Frustrating spins 2 and 5/2 on a 6-site fragment of the face-centred cubic lattice

Sites 1, 4, 5, 6 have spin s = 5/2; sites 2, 3 have spin s = 2. H = Σ J Sᵢ·Sⱼ over 8 bonds:
J = 1 on 1–2, 1–3, 2–4, 2–5, 3–5, 5–6
J = x on 3–6, 4–5
As x rises from 0, bound the first point x* at which the ground state's total spin changes.

Bounds are rounded outwards (lower ones down, upper ones up), and the intercepts and slopes of the states' lines are rounded up. Percentages come from the printed bounds.

Write H = A + xB. For x ≤ 0, Lieb–Mattis applies to the sublattices {1,4,5} and {2,3,6}, of spins 3×5/2 = 15/2 and 2×2 + 5/2 = 13/2, so S = 1. Let E be the lowest energy with S = 1, and F that of the other 14 sectors. Certified diagonalization (0.3 s) gives, at x = 0:
S | multiplets | energy ≥ | slope ⟨B⟩ ≤
0 | 90 | −33.432 | 8.586
1 | 255 | −36.044 | 10.785
2 | 381 | −35.419 | 10.182
3 | 454 | −34.404 | 9.392
4 | 470 | −32.896 | 8.598
The 10 sectors left out have energy ≥ −30.753.

Split B into solvable pieces:
  S₃·S₆ ≥ −2×(5/2 + 1) = −7
  S₄·S₅ ≥ −(5/2)×(5/2 + 1) = −8.75
So B ≥ −7 − 8.75 = −15.75. By Weyl, F ≥ −35.419 − 15.75x while E's state at x = 0 gives E ≤ −36.043 + 10.785x, so x* ≥ 0.624/26.535 ≥ 0.0235.

E and F are concave, so they lie above their chords and below their states' lines ⟨A⟩ + x⟨B⟩. The spin holds while one of E's lines is under F's chords, and has changed once one of F's lines is under E's chords. A coarse scan first finds the spin changed at x = 0.5, so start there.
x = 0.5: E ≥ −30.876 with line −35.536 + 9.323x, and F ≥ −30.931 (S = 2) with line −34.158 + 6.456x.
  −36.043 + 10.785x minus F's chord is −0.624 at 0 and 0.2805 at 0.5, so x* ≥ 0.5×0.624/0.9045 ≥ 0.34.
  −34.158 + 6.456x minus E's chord is 1.886 at 0 and −0.054 at 0.5, so x* ≤ 0.5×1.886/1.94 ≤ 0.49.
x = 0.4: E ≥ −31.845 with line −35.838 + 9.986x, and F ≥ −31.662 (S = 2) with line −34.867 + 8.016x.
  [0, 0.4] is safe: at worst, at 0.4, −31.843 < −31.662.
  −35.536 + 9.323x minus F's chord is −0.1448 at 0.4 and 0.0565 at 0.5, so x* ≥ 0.4 + 0.1×0.1448/0.2013 ≥ 0.471.
  −34.158 + 6.456x minus E's chord is 0.2694 at 0.4 and −0.054 at 0.5, so x* ≤ 0.4 + 0.1×0.2694/0.3234 ≤ 0.484.
x = 0.48: E ≥ −31.0638 with line −35.6209 + 9.4942x, and F ≥ −31.0638 (S = 2) with line −34.3458 + 6.8377x.
  −35.6209 + 9.4942x minus F's chord is −0.16122 at 0.4 and 0.000116 at 0.48, so x* ≥ 0.4 + 0.08×0.16122/0.161336 ≥ 0.4799.
  −34.3458 + 6.8377x minus E's chord is 0.000096 at 0.48 and −0.05095 at 0.5, so x* ≤ 0.48 + 0.02×0.000096/0.051046 ≤ 0.4801.

So 0.4799 ≤ x* ≤ 0.4801. The width is 0.042% of the lower end, and Weyl's bound reached 4.9% of that end. To first order in x, S = 2 would cross at (−35.419 + 36.044)/(10.785 − 10.182) ≈ 1.04. Classical spins start to cant near 0.436. Further diagonalization finds a ground state with S = 2 at x = 0.481, 0.5, 1 and 1.5; S = 1 at x = 2, 3, 5 and 10.